Weighted clusters for the spin-1/2 XXZ model in a field on the square-octagon lattice with centred octagons, J = (1, 1, 1), Δ = 2, h = 3

Spins 1/2 sit on the infinite square-octagon lattice with centred octagons. Its 2D cell has five sites (A, B1 to B4), and B4(1,0) is B4 shifted by (1,0) cells. Each cell's 14 bonds form three symmetry classes:
class 1, J₁ = 1: B1–B2, B1–B4(1,0), B2–B3(0,1), B3–B4(1,−1) (making squares)
class 2, J₂ = 1: B1–B3, B2–B4 (making dimers)
class 3, J₃ = 1: A–B1, A–B1(−1,0), A–B2, A–B2(0,−1), A–B3, A–B3(−1,0), A–B4, A–B4(0,−1) (spokes, making a connected net)
H = Σ J (SˣᵢSˣⱼ + SʸᵢSʸⱼ + Δ SᶻᵢSᶻⱼ) − h Σ Sᶻᵢ counts each bond once, with Δ = 2, h = 3 and ħ = 1. Bound the ground-state energy per site, e.

Bounds are rounded outwards (lower ones down, upper ones up). Gaps and percentages come from the printed numbers.

Let t₁, t₂, t₃ be the means of ⟨SˣSˣ + SʸSʸ⟩ over each class, z₁, z₂, z₃ those of ⟨SᶻSᶻ⟩ over each class and m(A), m(B) those of ⟨Sᶻ⟩ over each letter's sites. Then e = 0.8 t₁ + 0.4 t₂ + 1.6 t₃ + 1.6 z₁ + 0.8 z₂ + 3.2 z₃ − 0.6 m(A) − 2.4 m(B). Let each bond take the field 0.375 |J| from an A site and 0.6 |J| from a B site. One bond splits by its total Sᶻ, with levels −1, 0, −0.1, 1.1 in classes 1 and 2; −1.0125, 0.0125, 0.0125, 0.9875 in class 3. Term by term, e ≥ −(6/5) × 1 − (8/5) × 1.0125 = −2.8200.

Any state bounds e from above. These repeat a unit along the given cell vectors, perhaps with commuting or disjoint gates on top, so that interval arithmetic can evaluate them on the infinite lattice.
optimized unit | repeated by | e ≤
five unentangled spins | (1,0) (0,1) | −1.1 + 10⁻⁶
five spins with 14 commuting gates exp(−iθSᶻSᶻ), one a bond, in local axes | (1,0) (0,1) | −1.1620
one 15-site cluster | (1,1) (1,−2) | −1.1441
one 15-site cluster joined by three 4-site and one 3-site gate | (1,1) (1,−2) | −1.1620

For Anderson's cluster bound, spread one cell's total couplings, 4 for t₁, 2 for t₂, 8 for t₃, 8 for z₁, 4 for z₂, 16 for z₃, −3 for m(A) and −12 for m(B), over the matching terms in a cluster, to make an operator W. Averaged over its symmetry copies, ⟨W⟩ = 5e in the ground state, so e ≥ λ/5 for its lowest eigenvalue λ. The weights can be tuned, and other terms added with weights that cancel over equivalent places, since neither changes that average. These are six of 50 clusters tried with tuned weights, each the best trade-off of bound and simplicity in its size range, except V, picked as a weaker contrast:
I, a triangle with three of its nine neighbours: A, B1, B3, A(1,0), B2, B2(0,−1)
II, a class-3 bond with six of its nine neighbours: A, B1, B3, B2, B2(0,−1), B4, A(1,0), B1(−1,0)
III, a triangle with seven of its nine neighbours: A, B1, B3, A(1,0), B2, B2(0,−1), B4, B4(0,−1), B1(−1,0), B3(−1,0)
IV, a triangle with its nine neighbours: A, B1, B3, A(1,0), B2, B2(0,−1), B4, B4(0,−1), B1(−1,0), B3(−1,0), B4(1,0), B4(1,−1)
V, a class-1 square with its eight neighbours: B1, B2, B3(0,1), B4(1,0), A, A(1,0), A(0,1), A(1,1), B3, B4, B1(0,1), B2(1,0)
VI, a triangle with its nine neighbours and two further sites: A, B1, B3, A(1,0), B2, B2(0,−1), B4, B4(0,−1), B1(−1,0), B3(−1,0), B4(1,0), B4(1,−1), A(0,1), A(0,−1)

The table has certified lower bounds on e, with the number of free weights in brackets. The gap is from a row's best bound to the best trial state's energy, relative to that energy's magnitude, 1.1620.
cluster | sites | bonds by class | equal weights | tuned weights | added pair terms | added three-site terms | gap | seconds
I | 6 | 2+1+6 | −1.3871 | −1.2212 (6) | none free | −1.2204 (11) | 5.0% | 0.3
II | 8 | 3+2+8 | −1.2980 | −1.1881 (26) | −1.1879 (40) | −1.1879 (155) | 2.2% | 2
III | 10 | 4+4+10 | −1.2526 | −1.1691 (18) | −1.1689 (32) | −1.1689 (161) | 0.59% | 7
IV | 12 | 6+4+12 | −1.2067 | −1.1669 (23) | −1.1659 (43) | not run | 0.34% | 10
V | 12 | 4+4+16 | −1.3776 | −1.2119 (3) | none free | −1.2116 (7) | 4.3% | 4
VI | 14 | 6+4+16 | −1.2542 | −1.1662 (28) | −1.1653 (64) | not run | 0.28% | 73
On VI, tuned weights close 95% of the gap from −1.2542 and added pair terms 0.98%. The 10 sites of III beat the 12 of V by 0.0427.

Number the sites of V from 1 to 12. Each row's terms share its weight evenly.
for | terms | equal weight | mean in a ground state of that W | tuned weight
t₁ | 1–2, 1–4, 2–3, 3–4 | 4 | −0.227 | 4
t₂ | 1–9, 2–10, 3–11, 4–12 | 2 | −0.008 | 2
t₃ | 1–5, 1–6, 2–5, 2–7, 3–7, 3–8, 4–6, 4–8 | 4 | −0.064 | 5.35
t₃ | 5–9, 5–10, 6–9, 6–12, 7–10, 7–11, 8–11, 8–12 | 4 | −0.118 | 2.65
z₁ | 1–2, 1–4, 2–3, 3–4 | 8 | −0.016 | 8
z₂ | 1–9, 2–10, 3–11, 4–12 | 4 | 0.106 | 4
z₃ | 1–5, 1–6, 2–5, 2–7, 3–7, 3–8, 4–6, 4–8 | 8 | −0.111 | 9.78
z₃ | 5–9, 5–10, 6–9, 6–12, 7–10, 7–11, 8–11, 8–12 | 8 | −0.225 | 6.22
m(A) | 5, 6, 7, 8 | −3 | −0.448 | −3
m(B) | 1, 2, 3, 4 | −6 | 0.232 | −11.19
m(B) | 9, 10, 11, 12 | −6 | 0.467 | −0.81
Equal weights let m(B) be 0.232 on site 1 but 0.467 on the equivalent site 9. Tuning gives these two terms the weights −2.8 and −0.20, and both means become 0.459 in a mixture of the tuned W's lowest states. For total Sᶻ = 0, 1, 2, 3, 4, W's lowest levels are −5.8797, −6.0583, −6.0593, −5.0539, −3.8978, and no other sector goes below the least of them. With these rounded weights, interval Cholesky factorization proves W ≥ −6.0593, so e ≥ −1.2119.

The best lower bound is the table's entry for VI with added pair terms, whose certificate isn't printed. So −1.1653 ≤ e ≤ −1.1620, which is 0.0620 to 0.0653 below the unentangled state's −1.1. Diagonalizing 10 sites with periods (1,1) (1,−1) gives an uncertified −1.1623.
uncertified mean | optimum of cluster VI | best trial state | difference × coefficient in e
t₁ | 0.0044 | 0.0053 | 0.0007
t₂ | 0.0124 | 0.0115 | −0.0004
t₃ | −0.0788 | −0.0745 | 0.0069
z₁ | 0.2364 | 0.2379 | 0.0024
z₂ | 0.2366 | 0.2380 | 0.0011
z₃ | −0.2238 | −0.2259 | −0.0067
m(A) | −0.4468 | −0.4512 | 0.0026
m(B) | 0.4863 | 0.4878 | −0.0036
The last column adds up to 0.0030, which differs from cluster VI's gap of 0.0033 owing to rounding.

Retuning cluster IV, without added terms, at other values of h gives these bounds, beside some of its uncertified means:
h | e ≥ | m(A) | m(B)
0 | −0.8299 | 0.00 | 0.00
1 | −0.8656 | 0.08 | 0.07
2 | −0.9583 | 0.08 | 0.12
4 | −1.4660 | −0.45 | 0.49
5 | −1.7660 | −0.44 | 0.49
7 | −2.3663 | −0.44 | 0.49
Used as a trial state at another h, the original ground state has energy e + (−0.2 m(A) − 0.8 m(B))(h − 3), which can't be below that row's bound. Since e ≤ −1.1620, h = 7 gives 0.2 m(A) + 0.8 m(B) ≤ (−2.3663 + 1.1620)/(−4) ≤ 0.302 and h = 2 gives 0.2 m(A) + 0.8 m(B) ≥ (−0.9583 + 1.1620)/1 ≥ 0.203.